Diffusion coefficient of a lattice gas whose particles have two internal states

Each site of an infinite chain is empty (0) or holds one particle, in state X or Y. Strings of adjacent sites change at these rates:
X0 ⇌ 0X: 2 both ways
Y0 ⇌ 0Y: 1 both ways
X ⇌ Y: 1 forward, 1/3 back
In equilibrium the sites are independent, and 0, X, Y have probabilities 1/5, 1/5, 3/5. Particles are conserved, so there is no gap: if nothing else is conserved, hydrodynamics predicts that a wave of small wave number k relaxes at the rate Dk². Bound the Green–Kubo coefficient D.

Bounds are rounded outwards (lower ones down, upper ones up). Percentages come from the printed bounds, and the one after “at least” is rounded down.

The density is 4/5, and the particle number's variance per site is χ = 4/25. By the Varadhan–Spohn formula, Dχ is the infimum of ΣPc(d + δG)². The sum is over the forward moves, of probability P, rate c and particle displacement d, and δG is the change in any weighted count G of local patterns. G = 0 gives Dχ ≤ (1/25)(2) + (3/25) = 1/5, so D ≤ 5/4.

Upper bounds. Let N count a pattern, with * for any site. Scaling one count optimally removes b²/A, where b = ΣPc·d·δG and A = ΣPc·δG². For G = N(XY) − N(YX), the flux Pc splits by (d, δG), apart from (0, 0), as (0, −1): 4/125, (0, 1): 4/125, (1, −2): 3/625, (1, −1): 24/625, (1, 0): 56/625, (1, 1): 24/625, (1, 2): 18/625. The distinct gains from a pattern of up to 3 sites that contains no 0, alone or less its mirror image:
G | b | A | D ≤
N(XY) | 3/125 | 23/125 | 1.231
N(XXY) | 3/625 | 184/3125 | 1.248
N(XYY) | 9/625 | 366/3125 | 1.239
N(XY) − N(YX) | 6/125 | 172/625 | 1.198
N(XXY) − N(YXX) | 6/625 | 882/15625 | 1.240
N(XYY) − N(YYX) | 18/625 | 0.1816 | 1.222
Together, N(XY) − N(YX) and N(X*Y) − N(Y*X) have A = [[172,−48], [−48,136]]/625 and b = (6/125, 0). The weights −A⁻¹b = (−0.193, −45/659) remove b·A⁻¹b, and give D ≤ 1.192.

Lower bounds. Take other reversible rates a, of either sign, on the same moves, such that forward minus backward rates in a window equal h(window less its last site) − h(window less its first). Then ΣPa·δG = 0 for every G, and Cauchy–Schwarz gives Dχ ≥ (ΣPad)²/Σ(Pa²/c).
With each rule padded to 2 sites (an odd extra site goes on the right), take a = 1 for X0→0X, 1 for Y0→0Y, and otherwise 0. Then h = [X] + [Y], where brackets test a pattern. So Dχ ≥ (4/25)²/(7/50), and D ≥ 8/7.
With each rule padded to 3 sites (an odd extra site goes on the right), take a = 17 for X00→0X0, 17 for X0X→0XX, 17 for X0Y→0XY, 13 for Y00→0Y0, 13 for Y0X→0YX, 13 for Y0Y→0YY, 3 for 0XX→0YX, 3 for 0XY→0YY, −3 for XX0→XY0, −3 for YX0→YY0, and otherwise 0. Then h = 17[X*] − 3[XX] − 3[XY] + 13[Y*] + [YX] + [YY]. So Dχ ≥ (56/25)²/(6659/250), and D ≥ 1.177.

Optimizing over all patterns, or all such rates, within a window:
sites | independent choices of a | D ≥ | D ≤ | seconds
2 | 1 | 1.142 | 1.1977 | <0.01
3 | 3 | 1.177 | 1.1913 | <0.01
4 | 10 | 1.1817 | 1.1902 | 0.1
5 | 28 | 1.1876 | 1.1900 | 0.5
6 | 87 | 1.1886 | – | 0.7

So 1.1886 ≤ D ≤ 1.1900, a width of 0.12% of the upper bound. The uncorrelated estimate G = 0 is too high by at least 5.0%. With the same rates at other densities (a on 5 sites, G on 4):
density | bound from G = 0 | D ≥ | D ≤
4/13 | 1.250 | 1.214 | 1.219
4/7 | 1.250 | 1.197 | 1.201
12/13 | 1.250 | 1.183 | 1.186
36/37 | 1.250 | 1.182 | 1.185